Enclosing the natural occupation numbers of SbP

SbP has a bond of 2.20 Å, with z pointing from Sb to P. Ĥ is the Coulomb Hamiltonian of 10 electrons (28 more are frozen) in 8 orbitals: 7σ² 8σ² 9σ² 4π⁴ of Hartree–Fock (RHF) in def2-TZVP (whose core potential replaces a further 28 electrons, not counted in the labels), and the span of their 3 most occupied MP2 natural virtuals. Its rounded integrals define a finite-basis problem, not the continuum one. Energies are in mEh, with totals counted from E(RHF) = −579.994 Eh. The Fock levels are 7σ −818, 8σ −580, 9σ −365, 4π −327, 5π 46 and 10σ 285. Percentages are uncertified weights of vectors in excitations i → a of the RHF determinant (only the largest are listed).

ψ is the lowest of 328 ¹A₁ states (in C₂v), and n₁ ≥ … ≥ n₈ are the eigenvalues of its spin-summed one-electron density matrix. Given sharp floors L under its energy and β under the next level, bound them from the energies E and occupations of trial states φ: configuration interaction truncated by excitation rank. Bounds are rounded outwards. Widths are taken from the printed bounds; other table entries, intermediate steps and diagnostics use unrounded values.

As an exception, sums of occupations come from their rounded bounds. The margin (±) from Weyl's inequality is rounded up.

The second ¹A₁ level (94% 4π → 5π), rounded down, is β = 73. A verified Cholesky factorization of Ĥ − β plus a rank-one term proves that only ψ lies below it (this step needs the whole matrix, and is not timed below). A converged Temple bound gives L ≈ −90.5682. By Eckart, the angle between φ and ψ has sin²θ ≤ (E − L)/(β − L). Half of any orbital's occupation is a probability, sin²α, and no measurement separates two states by more than their angle, so α moves by at most θ. By min–max this holds for each n_k.

CISDTQ lies 0.33333 above L, so θ ≤ arcsin √(0.33333/163.568) ≈ 0.04516. Its n₆ = 0.1039 has α = 0.2299, so ψ's lies between 2 sin²(0.2299 − θ) and 2 sin²(0.2299 + θ), in [0.067, 0.148]. Its n₅ = 1.9042 has α = 1.3501, so ψ's lies between 2 sin²(1.3501 − θ) and 2 sin²(1.3501 + θ), in [1.861, 1.940]. Weyl's inequality with the trace distance gives only n₆ = 0.1039 ± 0.0903. The last column divides by the uncertified true n₆ = 0.105.
φ | dimension | ms to find φ | E − L | θ ≤ | true θ (uncertified) | n₅ of φ | of ψ | n₆ of φ | of ψ | width/n₆
RHF | 1 | <0.1 | 90.6 | 0.840 | 0.35 | 2 | [0.892, 2] | 0 | [0, 1.108] | 11
CISD | 44 | 0.2 | 9.44 | 0.243 | 0.094 | 1.9289 | [1.648, 2] | 0.0769 | [0, 0.363] | 3.5
CISDT | 127 | 0.5 | 8.22 | 0.227 | 0.089 | 1.9290 | [1.673, 2] | 0.0788 | [0, 0.342] | 3.3
CISDTQ | 251 | 2 | 0.333 | 0.0452 | 0.014 | 1.9042 | [1.861, 1.940] | 0.1039 | [0.067, 0.148] | 0.77
CISDTQ5 | 309 | 3 | 0.202 | 0.0352 | 0.011 | 1.9039 | [1.871, 1.932] | 0.1043 | [0.075, 0.138] | 0.60

With CISDTQ5's θ ≤ 0.0352:
occupation | φ's natural orbital | in φ | α | in ψ
n₁ | 89% 7σ | 1.9940 | 1.5159 | [1.983, 2]
n₂ | 96% 8σ | 1.9863 | 1.4879 | [1.972, 1.996]
n₃ | 93% 9σ | 1.9672 | 1.4423 | [1.946, 1.983]
n₄, n₅ | 100% 4π | 1.9039 | 1.3498 | [1.871, 1.932]
n₆, n₇ | 100% 5π | 0.1043 | 0.2304 | [0.075, 0.138]
n₈ | 100% 10σ | 0.0361 | 0.1348 | [0.019, 0.058]

The weak occupations, from n₆ on, add up to [0.16, 0.34], while 10 less the others gives [0.15, 0.36]. Between 0.02 and 1.98, a common rule for choosing active orbitals, lie n₄ to n₇, and n₂, n₃ and n₈ remain undecided. Lowering L by 0.1 would widen n₆ to [0.069, 0.146], by 1 to [0.041, 0.194] and by 10 to [0, 0.419].

Varying Sb–P, with new orbitals, CISDTQ5 gives:
Sb–P | E − L | β − L | θ ≤ | n₅ of φ | of ψ | n₆ of φ | of ψ
1.90 Å | 0.0475 | 223 | 0.0146 | 1.9441 (4π) | [1.934, 1.954] | 0.0644 (5π) | [0.054, 0.076]
2.20 Å | 0.202 | 164 | 0.0352 | 1.9039 (4π) | [1.871, 1.932] | 0.1043 (5π) | [0.075, 0.138]
2.60 Å | 1.09 | 116 | 0.0973 | 1.7986 (4π) | [1.667, 1.900] | 0.2081 (5π) | [0.105, 0.342]
3.00 Å | 3.62 | 94 | 0.198 | 1.5803 (4π) | [1.221, 1.850] | 0.4234 (5π) | [0.152, 0.784]
3.50 Å | 7.68 | 94 | 0.290 | 1.2745 (4π) | [0.703, 1.757] | 0.7266 (5π) | [0.244, 1.298]